Testing second-order perturbation theory for a particle on the 3-sphere

(a) A particle on the unit 3-sphere has H = −∇² + V with V = −3 cos θ + 4 cos²θ (ħ²/2m = 1), where θ is the angle from a pole. E₀ is its lowest energy. Let C be the energy through second order in P = V. First order is too high and the second-order term is negative, which suggests E₀ ≥ C. Prove or refute this.
(b) As in (a), with V = −4 cos θ + 4 cos²θ.

Bounds are rounded outwards (lower ones down, upper ones up), and in the proof C is rounded towards E₀. Gaps and percentages come from the rounded numbers as printed.

(a) The ground state has no node, so work among functions of θ alone. Here ∇²ψ = ψ″ + 2ψ′ cot θ, with weight sin²θ. With c = cos θ ∈ [−1, 1], V = 4c² − 3c.

Without P = 4c² − 3c the state is φ = 1, at energy 0. Averaging over the normalized measure, ⟨cⁿ⁺²⟩/⟨cⁿ⟩ = (n + 1)/(n + 4) and odd moments vanish, so ⟨c²⟩ = 1/4 and ⟨c⁴⟩ = 1/8. Then the first order is ⟨4c² − 3c⟩ = 1. The correction gφ solves −∇²g = −4c² + 3c + 1, and matching powers gives g = c − c²/2. The second order is
  ⟨g(P − 1)⟩ = ⟨−2c⁴ + 11c³/2 − 5c²/2 − c⟩ = −1/4 − 5/8 = −7/8
so C = 1 − 7/8 = 1/8 = 0.125.

For real W(θ), integrating ‖ψ′ + Wψ‖² by parts gives H = A†A + U, with A = d/dθ + W and U = V + div W − W², where div W = W′ + 2W cot θ. As A†A ≥ 0, E₀ ≥ inf U, and a number lies under U if the difference can be written with no negative term. With W = (bc + a) sin θ, U = b²c⁴ + 2abc³ + (a² − b² + 4b + 4)c² + (−2ab + 3a − 3)c − a² − b, and inf U is largest near a = 0.648 and b = −0.834. For W = (5/8 − 13c/16) sin θ,
  div W = −13c²/4 + 15c/8 + 13/16 and W² = −169c⁴/256 + 65c³/64 + 69c²/256 − 65c/64 + 25/64
  U = 169c⁴/256 − 65c³/64 + 123c²/256 − 7c/64 + 27/64
  U − 3/8 = (169/256)c²(c − 10/13)² + (23/256)(c − 14/23)² + 5/368 ≥ 0
so E₀ ≥ 3/8 = 0.375. That exceeds C, so the claim is true here.

Upper bound. The mean energy of any trial state is at least E₀. Take ψ = 1 + 2c/3, so that ψ′ = −(2/3) sin θ. Averaging over the normalized measure, ⟨cⁿ⁺²⟩/⟨cⁿ⟩ = (n + 1)/(n + 4) and odd moments vanish, so ⟨c²⟩ = 1/4 and ⟨c⁴⟩ = 1/8. Then
  norm = ⟨4c²/9 + 4c/3 + 1⟩ = 1/9 + 1 = 10/9
  kinetic = ⟨−4c²/9 + 4/9⟩ = −1/9 + 4/9 = 1/3
  potential = ⟨16c⁴/9 + 4c³ − 3c⟩ = 2/9
and E₀ ≤ (1/3 + 2/9)/(10/9) = 1/2 = 0.5.

A more flexible state does better. Take ψ = 1 + 3c/5 − c²/5, so that ψ′ = (2c/5 − 3/5) sin θ. With ⟨c⁶⟩ = 5/64 as well,
  norm = ⟨c⁴/25 − 6c³/25 − c²/25 + 6c/5 + 1⟩ = 1/200 − 1/100 + 1 = 199/200
  kinetic = ⟨−4c⁴/25 + 12c³/25 − c²/5 − 12c/25 + 9/25⟩ = −1/50 − 1/20 + 9/25 = 29/100
  potential = ⟨4c⁶/25 − 27c⁵/25 + 14c⁴/25 + 123c³/25 + 2c²/5 − 3c⟩ = 1/80 + 7/100 + 1/10 = 73/400
and E₀ ≤ (29/100 + 73/400)/(199/200) = 189/398 < 0.475.

So 0.375 ≤ E₀ ≤ 0.475, a gap of 9.7% of the zero-point energy (1.03). Numerically (uncertified) E₀ ≈ 0.4659. On the same scale the lower bound misses it by 8.8%, and the upper bounds 0.500 and 0.475 by 3.3% and 0.88%. C = 0.125 lies below the numerical E₀ by 33% of that scale.

(b) With c = cos θ ∈ [−1, 1], V = 4c² − 4c.

Without P = 4c² − 4c the state is φ = 1, at energy 0. Averaging over the normalized measure, ⟨cⁿ⁺²⟩/⟨cⁿ⟩ = (n + 1)/(n + 4) and odd moments vanish, so ⟨c²⟩ = 1/4 and ⟨c⁴⟩ = 1/8. Then the first order is ⟨4c² − 4c⟩ = 1. The correction gφ solves −∇²g = −4c² + 4c + 1, and matching powers gives g = 4c/3 − c²/2. The second order is
  ⟨g(P − 1)⟩ = ⟨−2c⁴ + 22c³/3 − 29c²/6 − 4c/3⟩ = −1/4 − 29/24 = −35/24
so C = 1 − 35/24 = −11/24 < −0.458.

With W = (bc + a) sin θ, U = b²c⁴ + 2abc³ + (a² − b² + 4b + 4)c² + (−2ab + 3a − 4)c − a² − b, and inf U is largest near a = 0.840 and b = −0.807. For W = (17/20 − 4c/5) sin θ,
  div W = −16c²/5 + 51c/20 + 4/5 and W² = −16c⁴/25 + 34c³/25 − 33c²/400 − 34c/25 + 289/400
  U = 16c⁴/25 − 34c³/25 + 353c²/400 − 9c/100 + 31/400
  U − 1/16 = (16/25)c²(c − 17/16)² + (4/25)(c − 9/32)² + 3/1280 ≥ 0
so E₀ ≥ 1/16 > 0.062. That exceeds C, so the claim is true here.

Upper bound. Take ψ = 1 + 3c/4, so that ψ′ = −(3/4) sin θ. Averaging over the normalized measure, ⟨cⁿ⁺²⟩/⟨cⁿ⟩ = (n + 1)/(n + 4) and odd moments vanish, so ⟨c²⟩ = 1/4 and ⟨c⁴⟩ = 1/8. Then
  norm = ⟨9c²/16 + 3c/2 + 1⟩ = 9/64 + 1 = 73/64
  kinetic = ⟨−9c²/16 + 9/16⟩ = −9/64 + 9/16 = 27/64
  potential = ⟨9c⁴/4 + 15c³/4 − 2c² − 4c⟩ = 9/32 − 1/2 = −7/32
and E₀ ≤ (27/64 − 7/32)/(73/64) = 13/73 < 0.179.

So 0.062 ≤ E₀ ≤ 0.179, a gap of 10% of the zero-point energy (1.16). Numerically (uncertified) E₀ ≈ 0.1584. On the same scale the lower bound misses it by 8.3%, and the upper by 1.8%. C ≈ −0.4583 lies below the numerical E₀ by 53% of that scale.